The second electron miniband of a nonpolar ZnO/MgZnO superlattice with four layers in 8.3 nm

At zero in-plane momentum, an electron's envelope u(z) has H = −(d/dz) p (d/dz) + V, with p = (38.1/m) meV nm² for a relative mass m. These model layers repeat without end:

layer | material | d (nm) | V (meV) | m
1 | Mg0.3Zn0.7O | 0.8 | 420 | 0.3
2 | ZnO | 2.5 | 0 | 0.24
3 | Mg0.3Zn0.7O | 1 | 420 | 0.3
4 | ZnO | 4 | 0 | 0.24

Enclose miniband 2 for all Bloch vectors, in meV.

All bounds are rounded outwards (lower ones down, upper ones up). Widths, gaps and percentages come from the printed bounds.

A free (Neumann) cut lets u jump, so it can only lower the levels. A hard (Dirichlet) one forces u = 0, and can only raise them. Neither leaves any dependence on the Bloch vector. Cutting all four interfaces leaves boxes with levels V + p(jπ/d)², from j = 0 if free and j = 1 if hard. Here p ≈ 127, 158.75, 127, 158.75 and pπ²/d² ≈ 1958, 251, 1253, 97.9. Rounded outwards, the free levels start 0, 0, 97 and the hard ones 98, 251, 392.

Cutting through the middles of layers 1 and 3 leaves two wells.

between layers | lowest free levels ≥ | lowest hard levels ≤
1 and 3 | 76.6, 316.4 | 134.2, 540.8
3 and 1 | 42.9, 174.9 | 64.8, 259.7

Sorted, these put miniband 2 in [76.6, 134.2] and miniband 3 above 174.9, which proves a gap between them.

Each level is certified by a count. A layer's solution with end values u and w gives ⟨H − E⟩ = a(u² + w²) − 2buw, where q = √(|E − V|/p), a = pq cot qd and b = pq/sin qd (hyperbolic if E < V). Adding these forms gives an exact Schur complement, a cyclic matrix in which neighbouring interfaces couple by −b (the last by +b if u is antiperiodic). So the levels below E number Σ ⌊qd/π⌋, over layers with E > V, plus that matrix's negative pivots (Wittrick–Williams).

By Floquet theory the bottom of miniband 2 is the second antiperiodic level. At E = 96.1, with p and q unrounded in the later columns:

layer | E − V | q | qd | a | b
1 | −323.9 | 1.5970 | 1.278 | 236.98 | 122.57
2 | 96.1 | 0.7780 | 1.945 | −48.52 | 132.70
3 | −323.9 | 1.5970 | 1.597 | 220.16 | 85.66
4 | 96.1 | 0.7780 | 3.112 | −4198.27 | 4200.09

From the interface before layer 1, the diagonal is −3961.29, 188.46, 171.64, −3978.11 and the corner entry 4200.09. These rounded entries have pivots −3961, 192, 80.0, 3.1, of the same signs as the exact ones, so the count is 0 + 1 = 1 and the bottom is above 96.1.

The top of miniband 2 is the second periodic level. At E = 108:

layer | E − V | q | qd | a | b
1 | −312 | 1.5674 | 1.254 | 234.36 | 123.69
2 | 108 | 0.8248 | 2.062 | −70.05 | 148.50
3 | −312 | 1.5674 | 1.567 | 217.17 | 86.82
4 | 108 | 0.8248 | 3.299 | 823.64 | −833.99

From the interface before layer 1, the diagonal is 1058.00, 164.31, 147.12, 1040.81 and the corner entry 833.99. These rounded entries have pivots 1058, 150, −0.043, 2573, of the same signs as the exact ones, so the count is 1 + 1 = 2 and the top is below 108.

Bisecting on the same count gives the levels for each choice of cut:

cut at | bottom ≥ | top ≤ | excess over the last row's width | time
every interface | 0 | 251 | 2033% | –
every barrier | 76.6 | 134.2 | 389% | 0.2 s
middle of layer 1 only | 86.0 | 118.6 | 177% | 45 ms on average
middle of layer 2 only | 96 | 202 | 801% | –
middle of layer 3 only | 90.4 | 114.1 | 101% | –
middle of layer 4 only | 53 | 202 | 1166% | –
no cut | 96.19 | 107.96 | – | 45 ms

The free cut in layer 1 loses about 10 at the bottom. Adding γu² just after it and subtracting γu² just before it changes nothing in the uncut crystal, but makes the bound 93.33 at γ = 68, 96.17 at γ = 140 and 76.21 at γ = 270 meV nm. These γ are chosen from the uncut crystal's edge state, as about half, once and twice its p(du/dz)/u ≈ 136 there.

With no cut, the bottom is also at most 96.20 and the top at least 107.95, so the width lies in [11.75, 11.77]. Miniband 1 ends in [52.91, 52.92], so the gap below lies in [43.27, 43.29]. Miniband 3 starts in [201.84, 201.85], so the gap above lies in [93.88, 93.90].